A particle in a convex pentagon

The vertices are A(0, 0), B(1, 0), C(2, 1), D(1, 2) and E(0, 1). Bound the lowest eigenvalue λ of the continuum −∇² with hard walls.

Bounds are rounded outwards (lower ones down, upper ones up), and mean energies are rounded up. Gaps and errors come from the printed bounds.

Each side has a linear function d that vanishes on it, and a point's distance from it is d/|∇d|.

side | function | length | value at (1, 1) | length/distance
AB | d₁ = y | 1 | 1 | 1
BC | d₂ = y + 1 − x | √2 | 1 | 2
CD | d₃ = 3 − x − y | √2 | 1 | 2
DE | d₄ = x + 1 − y | √2 | 1 | 2
EA | d₅ = x | 1 | 1 | 1

The area is S = 2.5, the perimeter P = 6.2426, and the last column adds up to Q = 8.0000. As d₂ + d₄ = 2, the inradius is R ≤ 2/(√2 + √2) ≤ 0.7072. With j = 2.4048255… the first zero of J₀, the classical inequalities for convex regions give:

name | inequality | bound
Hersch | λ ≥ (π/2R)² | 4.933
Makai | λ ≥ (πP/4S)² | 3.846
Faber–Krahn | λ ≥ πj²/S | 7.267
Pólya–Szegő | λ ≤ j²Q/2S | 9.254
Pólya | λ ≤ (πP/2S)² | 15.39

Next, |∇ψ|² = (1/2)(∂xψ − ∂yψ)² + (1/2)(∂xψ + ∂yψ)². The longest chords in these directions are 1×(1, −1) (between E and B) and (3/2)×(1, 1) (between A and (3/2, 3/2)). On a chord t×v, the squared derivative along v costs at least π²/t², so λ ≥ π²(1/2 + 2/9) ≥ 7.128.

Barta's bound is the infimum of −∇²φ/φ for a positive φ. With φ = d₁^0.5 d₂^0.6 d₃ d₄^0.6 d₅^0.5 that ratio is

0.25/d₁² + 0.48/d₂² + 0.48/d₄² + 0.25/d₅² − 0.6/(d₁d₂) + 1/(d₁d₃) + 0.6/(d₁d₄) + 1.44/(d₂d₄) + 0.6/(d₂d₅) + 1/(d₃d₅) − 0.6/(d₄d₅).

Exact Bernstein coefficients on 14 triangles show it to be at least 4.85. At (0.9, 0.9), where d = (0.9, 1, 1.2, 1, 0.9), it is 4.869. This bound is below Faber–Krahn's.

Crouzeix–Raviart elements prove λ₂ ≥ 16.8, so Temple's bound is mean − variance/(16.8 − mean). The trial states are d₁d₂d₃d₄d₅ times a polynomial. The mean energy and variance below belong to the polynomial that is best for Temple, and Rayleigh's upper bound has its own.

degree | terms | mean | variance | Temple | Rayleigh | gap/Rayleigh | time
0 | 1 | 8.4882 | 15.3 | 6.647 | 8.4882 | 22% | 7 ms
1 | 3 | 8.165 | 10.66 | 6.930 | 8.121 | 15% | 8 ms
2 | 6 | 9.1756 | 13.89 | 7.353 | 8.110 | 9.3% | 10 ms
4 | 15 | 10.553 | 16.75 | 7.871 | 8.050 | 2.2% | 20 ms
6 | 28 | 10.470 | 16.17 | 7.915 | 8.040 | 1.6% | 30 ms
8 | 45 | 10.335 | 15.57 | 7.926 | 8.0361 | 1.4% | 40 ms

Lehmann–Goerisch with 341 quintic finite-element functions gives 8.033254 ≤ λ ≤ 8.033275. Measured from the latter, Temple's error at degree 8 is about 38 times Rayleigh's. At E, with 135.0°, ψ grows as r^1.33, but these polynomials as r².